Bounds on the addition energy of the Petersen graph in the Hubbard model

The 10 sites have one orbital each, and the 15 bonds are 1–2–3–4–5, 1–5, 1–6, 2–7, 3–8, 4–9, 5–10, 6–8, 6–9, 7–9, 7–10 and 8–10. The Hamiltonian is H = −t Σ hᵢⱼ + U Σ nᵢ↑nᵢ↓, where hᵢⱼ = Σσ (c†ᵢσ cⱼσ + h.c.) hops along a bond. Here t = −1 and U = 12, so energies are in units of |t|.

E(N) is the lowest energy of this finite lattice model with N electrons and any spin. We bound Δ = E(13) + E(11) − 2E(12).

Bounds are rounded outwards (lower ones down, upper ones up, after a tiny safety margin that can shift even round values). Differences and percentages come from the printed numbers.

The one-electron levels are −2 (four times), 1 (five times) and 3, so 12 free electrons leave an open shell, with four in the five orbitals at 1.

energy | N = 11 | N = 12 | N = 13 | second difference
free electrons | −13.000 | −12.000 | −11.000 | 0.000
least interaction energy | 12 | 24 | 36 | 0
best determinant found (upper bounds) | 8.398 | 18.892 | 29.415 | 0.029
Lanczos vector (upper bounds) | 7.124 | 17.580 | 28.138 | 0.102

The Lanczos vectors have spins 1/2, 2 and 5/2. To prove Δ > 0, lower bounds on E(11) and E(13) must add up to more than 2×(17.580) = 35.160. For each N we minimize ⟨H⟩ over moments for which ⟨A†B⟩ is a positive semidefinite matrix and ⟨A†(Σnᵢ − N)⟩ = 0, averaging over the 120 permutations of the sites that preserve H, and verify the dual solution in interval arithmetic. For N = 11 and 13 every multiplet has a member with total Sᶻ = ½, so that is fixed too. Rung 0 draws A and B from 1, cᵢσ, nᵢ, nᵢ↑nᵢ↓, cᵢ↑cᵢ↓ and the spins Sᵢ, and each later rung adds a family, all together with adjoints, spin-rotated images and i ↔ j.

rung | added | most moments | seconds | E(11) ≥ | E(12) ≥ | E(13) ≥ | Δ ≥ | Δ ≤
0 | – | 23 | 0.2 | −1.001 | 11.999 | 24.999 | −11.162 | 11.264
1 | nᵢ↓cᵢ↑ on the 10 sites | 31 | 0.2 | 4.781 | 14.447 | 25.875 | −4.504 | 6.368
2 | Sᶻᵢcⱼ↑ + S⁻ᵢcⱼ↓ on the 15 bonds | 58 | 0.4 | 5.748 | 16.211 | 27.229 | −2.183 | 2.840
3 | Sᶻᵢcₖ↑ + S⁻ᵢcₖ↓ on the 30 pairs i, k two bonds apart | 145 | 2.1 | 5.960 | 16.339 | 27.473 | −1.727 | 2.584
4 | nᵢcⱼ↑ on the 15 bonds | 202 | 4.3 | 6.048 | 16.401 | 27.497 | −1.615 | 2.460
5 | c†c and cc on all 45 pairs (the D, Q and G conditions) | 260 | 8.0 | 6.063 | 16.425 | 27.522 | −1.575 | 2.412
6 | Sᶻᵢ(nⱼ↓ − ½)cⱼ↑ + S⁻ᵢ(nⱼ↑ − ½)cⱼ↓ on the 15 bonds | 331 | 12 | 6.438 | 16.953 | 27.838 | −0.884 | 1.356
7 | Sᵢ×Sⱼ on the 15 bonds | 344 | 14 | 6.438 | 16.953 | 27.838 | −0.884 | 1.356

No rung decides the sign of Δ, which the trial states put at 0.102. The last brackets on the three energies are 0.686, 0.627 and 0.300 wide, which makes that on Δ 2.240 wide, or 2196% of the trial states' |Δ|.

Rung 7 gives these bounds when it is told less about the sector.

rung 7 with | E(11) ≥ | E(12) ≥ | E(13) ≥ | Δ ≥ | Δ ≤
no condition on Sᶻ | 6.425 | 16.953 | 27.835 | −0.900 | 1.356
only ⟨Σnᵢ⟩ = N | 6.419 | 16.948 | 27.832 | −0.909 | 1.366

These are some of the last rung's uncertified moments, with the symmetry-averaged trial states' in brackets.

moment | N = 11 | N = 12 | N = 13
⟨n₁⟩ | 1.100 (1.100) | 1.200 (1.200) | 1.300 (1.300)
Σ⟨nᵢ↑nᵢ↓⟩ | 1.183 (1.163) | 2.122 (2.119) | 3.070 (3.079)

Around other electron numbers, rung 7 gives:

N | E(N) ≥ | E(N) ≤ | Δ ≥ | trial Δ | Δ ≤
8 | −7.954 | −7.769 | – | – | –
9 | −5.544 | −5.217 | −0.497 | 0.023 | 0.677
10 | −2.977 | −2.642 | 6.178 | 7.191 | 7.861
11 | 6.438 | 7.124 | −0.272 | 0.690 | 2.062
12 | 16.953 | 17.580 | −0.884 | 0.102 | 1.356
13 | 27.838 | 28.138 | 0.216 | 1.276 | 1.876
14 | 39.539 | 39.972 | −0.013 | 0.523 | 1.389
15 | 52.093 | 52.329 | −0.262 | 0.278 | 0.750
16 | 64.857 | 64.964 | – | – | –